From DQG towards DQG+T1+T2, one inequality at a time: trimethylamine (C₃H₉N), (6e, 6o)

The model geometry is C3v, with these bond lengths in Å: each C–N 1.45; C1–H1, C1–H3, C2–H5, C2–H6, C3–H7, C3–H8 1.09; C1–H2, C2–H4, C3–H9 1.10. Angles: C2–N–C1 111°, H2–C1–N 113°, H1–C1–N 109°. Dihedrals: H1–C1–N–C2 58°, C2–N–C1–H2 about −62°, H3–C1–N–C2 about 178°. H is the Coulomb Hamiltonian of 6 electrons in the 6 natural orbitals of a ¹A′ CASSCF/cc-pVDZ solution, with 14 inner orbitals (9 a′, 5 a″) kept full. This finite model is defined by its integrals in double precision, and its lower bounds say nothing about the continuum.

Orbitals (Cs labels; main atomic weights):
1 (a′): σ(C–N); N 2p 45%, C 2p 31%
2 (a′): σ(C1–N); N 2p 53%, C1 2p 25%
3 (a″): σ(C2–N, C3–N); N 2p 53%, C2/C3 2p 37%
4 (a′): σ*(C–N); C 2p 37%, N 2s 28%, non-valence 10%
5 (a′): σ*(C1–N); N 2p 40%, C1 2p 24%, C2/C3 2p 13%
6 (a″): σ*(C2–N, C3–N); N 2p 40%, C2/C3 2p 37%

The determinant Φ with occupations |222000⟩ lies at −173.2811 hartree. E is H's lowest singlet eigenvalue, in millihartree (mEh) from there, and −E will be called the correlation energy. Starting from the DQG lower bound, how much does each short violated inequality of type T1 or T2 buy?

Energy bounds are rounded outwards (lower ones down, upper ones up). The gaps and percentages that follow come from the printed numbers.

⟨H⟩ is linear in the one- and two-electron density matrices (the moments), so its minimum under conditions that every state obeys is a lower bound, here certified in interval arithmetic. The minimizing moments are called the optimum. With annihilators a, occupations n = a†a and their total N, ⟨B†B⟩ ≥ 0 for any linear combination B of monomials aa (D), a†a† (Q) or a†a (G). For aaa (T1) or a†aa (T2), the three-electron terms cancel in ⟨B†B + BB†⟩ ≥ 0. The moments are spin-invariant, and obey the sum rules ⟨X(N − 6)⟩ = ⟨XS_z⟩ = 0 for X = 1 or a†a.

Full CI (95 ¹A′ functions) gives a state Ψ with the leading weights |222000⟩ 0.970, |112110⟩ 0.0054, |121101⟩ 0.0054, |211011⟩ 0.0040, |202020⟩ 0.0040, |220002⟩ 0.0040 and occupations 1.980, 1.980, 1.980, 0.022, 0.019, 0.019. Ψ proves E ≤ −71.9089 and is numerically exact, so a lower bound's gap to that is its own slack. DQG gives E ≥ −75.61, a gap of 5.1% of the correlation energy, and DQG+T1+T2 gives E ≥ −72.0600 (0.21%, in 1.1 s). Each step below finds a few monomials that expose a violation in the last optimum, imposes the condition on all their combinations (a small block of its matrix), and minimizes again. Progress is given as a share of the way from DQG to DQG+T1+T2. Moments are uncertified, and those of the DQG optimum include the occupations 1.978, 1.978, 1.978, 0.022, 0.022, 0.022.

Step 1. The optimum violates T1 on orbitals 1 [σ(C–N)], 2 [σ(C1–N)], 4 [σ*(C–N)] and 5 [σ*(C1–N)]. Take B₁ = a₅↓a₄↑a₂↑ and B₂ = a₄↓a₄↑a₁↑ (braces are anticommutators).
rounded mean of | Ψ | DQG
{B₁†, B₁} = n₂↑n₄↑n₅↓ + (1−n₂↑)(1−n₄↑)(1−n₅↓) = 1 − n₂↑ − n₄↑ − n₅↓ + n₂↑n₄↑ + n₂↑n₅↓ + n₄↑n₅↓ | 0.0060 | 0.0054
{B₂†, B₂} = n₁↑n₄↑n₄↓ + (1−n₁↑)(1−n₄↑)(1−n₄↓) | 0.0016 | −0.0002
{B₁†, B₂} = [n₄↑ + (1−n₄↑)]a†₂↑a†₅↓a₄↓a₁↑ = a†₂↑a†₅↓a₄↓a₁↑ | −0.0017 | −0.0022
The last column's −0.0002 for B₂ is already impossible, and the cross term makes it worse. For B = B₁ + 2B₂, ⟨B†B + BB†⟩ = 0.0054 − 4×0.0002 − 4×0.0022 = −0.0042, against 0.0056 in Ψ. Then E ≥ −75.54, up by 0.07, and 2.0% of the way.

Step 2. The optimum violates T1 on orbitals 3 [σ(C2–N, C3–N)], 4 [σ*(C–N)] and 6 [σ*(C2–N, C3–N)]. Take B₁ = a₄↓a₄↑a₃↑ and B₂ = a₆↓a₆↑a₃↑.
rounded mean of | Ψ | after step 1
{B₁†, B₁} = n₃↑n₄↑n₄↓ + (1−n₃↑)(1−n₄↑)(1−n₄↓) = 1 − n₃↑ − n₄↑ − n₄↓ + n₃↑n₄↑ + n₃↑n₄↓ + n₄↑n₄↓ | 0.0107 | 0.0104
{B₂†, B₂} = n₃↑n₆↑n₆↓ + (1−n₃↑)(1−n₆↑)(1−n₆↓) | 0.0013 | −0.0001
{B₁†, B₂} = [n₃↑ + (1−n₃↑)]a†₄↑a†₄↓a₆↓a₆↑ = a†₄↑a†₄↓a₆↓a₆↑ | 0.0026 | 0.0031
The last column's −0.0001 for B₂ is already impossible, and the cross term makes it worse. For B = B₁ − 3B₂, ⟨B†B + BB†⟩ = 0.0104 − 9×0.0001 − 6×0.0031 = −0.0091, against 0.0068 in Ψ. Then E ≥ −75.50, up by 0.04, and 3.1% of the way.

Step 3. The optimum violates T1 on orbitals 1 [σ(C–N)], 2 [σ(C1–N)] and 5 [σ*(C1–N)]. Take B₁ = a₂↑a₁↓a₁↑ and B₂ = a₅↓a₅↑a₂↑.
rounded mean of | Ψ | after step 2
{B₁†, B₁} = n₁↑n₁↓n₂↑ + (1−n₁↑)(1−n₁↓)(1−n₂↑) = 1 − n₁↑ − n₁↓ − n₂↑ + n₁↑n₁↓ + n₁↑n₂↑ + n₁↓n₂↑ | 0.9772 | 0.9791
{B₂†, B₂} = n₂↑n₅↑n₅↓ + (1−n₂↑)(1−n₅↑)(1−n₅↓) | 0.0013 | −0.0002
{B₁†, B₂} = [n₂↑ + (1−n₂↑)]a†₁↑a†₁↓a₅↓a₅↑ = a†₁↑a†₁↓a₅↓a₅↑ | −0.0149 | −0.0237
The last column's −0.0002 for B₂ is already impossible, and the cross term makes it worse. For B = B₁ + 24B₂, ⟨B†B + BB†⟩ = 0.9791 − 576×0.0002 − 48×0.0237 = −0.2737, against 1.0108 in Ψ. Then E ≥ −75.49, up by 0.01, and 3.4% of the way.

Step 4. The optimum violates T2 on orbitals 1 [σ(C–N)], 4 [σ*(C–N)] and 6 [σ*(C2–N, C3–N)]. Take B₁ = a†₁↓a₆↑a₄↑ and B₂ = a†₆↓a₄↑a₁↑.
rounded mean of | Ψ | after step 3
{B₁†, B₁} = (1−n₁↓)n₄↑n₆↑ + n₁↓(1−n₄↑)(1−n₆↑) = n₁↓ − n₁↓n₄↑ − n₁↓n₆↑ + n₄↑n₆↑ | 0.9770 | 0.9804
{B₂†, B₂} = n₁↑n₄↑(1−n₆↓) + (1−n₁↑)(1−n₄↑)n₆↓ | 0.0021 | −0.0001
{B₁†, B₂} = [n₄↑ + (1−n₄↑)]a†₆↑a†₆↓a₁↓a₁↑ = a†₆↑a†₆↓a₁↓a₁↑ | −0.0149 | −0.0255
The last column's −0.0001 for B₂ is already impossible, and the cross term makes it worse. For B = B₁ + 23B₂, ⟨B†B + BB†⟩ = 0.9804 − 529×0.0001 − 46×0.0255 = −0.2455, against 1.4025 in Ψ. Then E ≥ −75.47, up by 0.02, and 3.9% of the way.

Step 5. The optimum violates T1 on orbitals 1 [σ(C–N)], 2 [σ(C1–N)], 3 [σ(C2–N, C3–N)], 4 [σ*(C–N)], 5 [σ*(C1–N)] and 6 [σ*(C2–N, C3–N)]. Take B₁ = a₅↑a₄↑a₁↓, B₂ = a₆↑a₅↑a₃↓ and B₃ = a₅↓a₅↑a₂↑.
rounded mean of | Ψ | after step 4
{B₁†, B₁} = n₁↓n₄↑n₅↑ + (1−n₁↓)(1−n₄↑)(1−n₅↑) = 1 − n₁↓ − n₄↑ − n₅↑ + n₁↓n₄↑ + n₁↓n₅↑ + n₄↑n₅↑ | 0.0033 | 0.0033
{B₂†, B₂} = n₃↓n₅↑n₆↑ + (1−n₃↓)(1−n₅↑)(1−n₆↑) | 0.0038 | 0.0024
{B₃†, B₃} = n₂↑n₅↑n₅↓ + (1−n₂↑)(1−n₅↑)(1−n₅↓) | 0.0013 | 0.0006
{B₁†, B₂} = −[n₅↑ + (1−n₅↑)]a†₁↓a†₄↑a₆↑a₃↓ = −a†₁↓a†₄↑a₆↑a₃↓ | −0.0017 | −0.0021
{B₁†, B₃} = −[n₅↑ + (1−n₅↑)]a†₁↓a†₄↑a₅↓a₂↑ = −a†₁↓a†₄↑a₅↓a₂↑ | −0.0007 | −0.0011
{B₂†, B₃} = [n₅↑ + (1−n₅↑)]a†₃↓a†₆↑a₅↓a₂↑ = a†₃↓a†₆↑a₅↓a₂↑ | −0.0004 | −0.0012
For B = B₁ + B₂ + B₃, the last column gives ⟨B†B + BB†⟩ = 0.0033 + 0.0024 + 0.0006 − 2×0.0021 − 2×0.0011 − 2×0.0012 = −0.0025, against 0.0028 in Ψ. Then E ≥ −75.38, up by 0.09, and 6.5% of the way.

Step 6. The optimum violates T1 on orbitals 1 [σ(C–N)], 2 [σ(C1–N)], 4 [σ*(C–N)] and 5 [σ*(C1–N)]. Take B₁ = a₅↑a₂↑a₁↑ and B₂ = a₄↑a₂↑a₁↑.
rounded mean of | Ψ | after step 5
{B₁†, B₁} = n₁↑n₂↑n₅↑ + (1−n₁↑)(1−n₂↑)(1−n₅↑) = 1 − n₁↑ − n₂↑ − n₅↑ + n₁↑n₂↑ + n₁↑n₅↑ + n₂↑n₅↑ | 0.00052 | 0.00048
{B₂†, B₂} = n₁↑n₂↑n₄↑ + (1−n₁↑)(1−n₂↑)(1−n₄↑) | 0.00128 | 0.00039
{B₁†, B₂} = [n₁↑n₂↑ − (1−n₁↑)(1−n₂↑)]a†₅↑a₄↑ = −(1 − n₁↑ − n₂↑)a†₅↑a₄↑ | 0.00066 | 0.00083
In the last column the cross term's size exceeds the Cauchy–Schwarz limit √(0.00048×0.00039) = 0.00043. For B = B₁ − B₂, ⟨B†B + BB†⟩ = 0.00048 + 0.00039 − 2×0.00083 = −0.00079, against 0.00048 in Ψ. Then E ≥ −75.35, up by 0.03, and 7.3% of the way.

Step 7. The optimum violates T1 on orbitals 1 [σ(C–N)], 2 [σ(C1–N)], 3 [σ(C2–N, C3–N)], 4 [σ*(C–N)] and 6 [σ*(C2–N, C3–N)]. Take B₁ = a₄↑a₂↑a₁↑ and B₂ = a₆↑a₃↑a₁↑.
rounded mean of | Ψ | after step 6
{B₁†, B₁} = n₁↑n₂↑n₄↑ + (1−n₁↑)(1−n₂↑)(1−n₄↑) = 1 − n₁↑ − n₂↑ − n₄↑ + n₁↑n₂↑ + n₁↑n₄↑ + n₂↑n₄↑ | 0.00128 | 0.00065
{B₂†, B₂} = n₁↑n₃↑n₆↑ + (1−n₁↑)(1−n₃↑)(1−n₆↑) | 0.00052 | 0.00037
{B₁†, B₂} = [n₁↑ + (1−n₁↑)]a†₂↑a†₄↑a₆↑a₃↑ = a†₂↑a†₄↑a₆↑a₃↑ | 0.00066 | 0.00087
In the last column the cross term's size exceeds the Cauchy–Schwarz limit √(0.00065×0.00037) = 0.00049. For B = B₁ − B₂, ⟨B†B + BB†⟩ = 0.00065 + 0.00037 − 2×0.00087 = −0.00072, against 0.00048 in Ψ. Then E ≥ −75.32, up by 0.03, and 8.2% of the way.

Step 8. The optimum violates T1 on orbitals 1 [σ(C–N)], 3 [σ(C2–N, C3–N)], 4 [σ*(C–N)], 5 [σ*(C1–N)] and 6 [σ*(C2–N, C3–N)]. Take B₁ = a₅↓a₅↑a₁↑, B₂ = a₆↓a₄↑a₃↑ and B₃ = a₄↓a₄↑a₁↑, with {B₁†, B₂} = 0.
rounded mean of | Ψ | after step 7
{B₁†, B₁} = n₁↑n₅↑n₅↓ + (1−n₁↑)(1−n₅↑)(1−n₅↓) = 1 − n₁↑ − n₅↑ − n₅↓ + n₁↑n₅↑ + n₁↑n₅↓ + n₅↑n₅↓ | 0.0111 | 0.0116
{B₂†, B₂} = n₃↑n₄↑n₆↓ + (1−n₃↑)(1−n₄↑)(1−n₆↓) | 0.0060 | 0.0061
{B₃†, B₃} = n₁↑n₄↑n₄↓ + (1−n₁↑)(1−n₄↑)(1−n₄↓) | 0.0016 | 0.0006
{B₁†, B₃} = [n₁↑ + (1−n₁↑)]a†₅↑a†₅↓a₄↓a₄↑ = a†₅↑a†₅↓a₄↓a₄↑ | 0.0026 | 0.0030
{B₂†, B₃} = [n₄↑ + (1−n₄↑)]a†₃↑a†₆↓a₄↓a₁↑ = a†₃↑a†₆↓a₄↓a₁↑ | 0.0017 | 0.0020
For B = B₁ + B₂ − 3B₃, the last column gives ⟨B†B + BB†⟩ = 0.0116 + 0.0061 + 9×0.0006 − 6×0.0030 − 6×0.0020 = −0.0069, against 0.0057 in Ψ. Then E ≥ −75.28, up by 0.04, and 9.3% of the way.

Some later steps, taken in the same way:
step | type | the block's lowest eigenvalue | E ≥ | of the way | gap over −E
10 | T2 | −0.00074 | −75.14 | 13% | 4.5%
15 | T1 | −0.00036 | −75.08 | 15% | 4.4%
20 | T1 | −0.00021 | −74.99 | 17% | 4.3%
30 | T1 | −0.00013 | −74.68 | 26% | 3.9%
40 | T1 | −0.00018 | −74.44 | 33% | 3.5%

At step 10, withdrawing the block of step 1, 2, 3, 4, 5, 6, 7 or 8 would cost under 0.01, under 0.01, under 0.01, under 0.01, 0.09, 0.06, 0.09 or 0.08 mEh. After step 40, the whole matrices still have an eigenvalue of −0.0010 in T1 and −0.0015 in T2.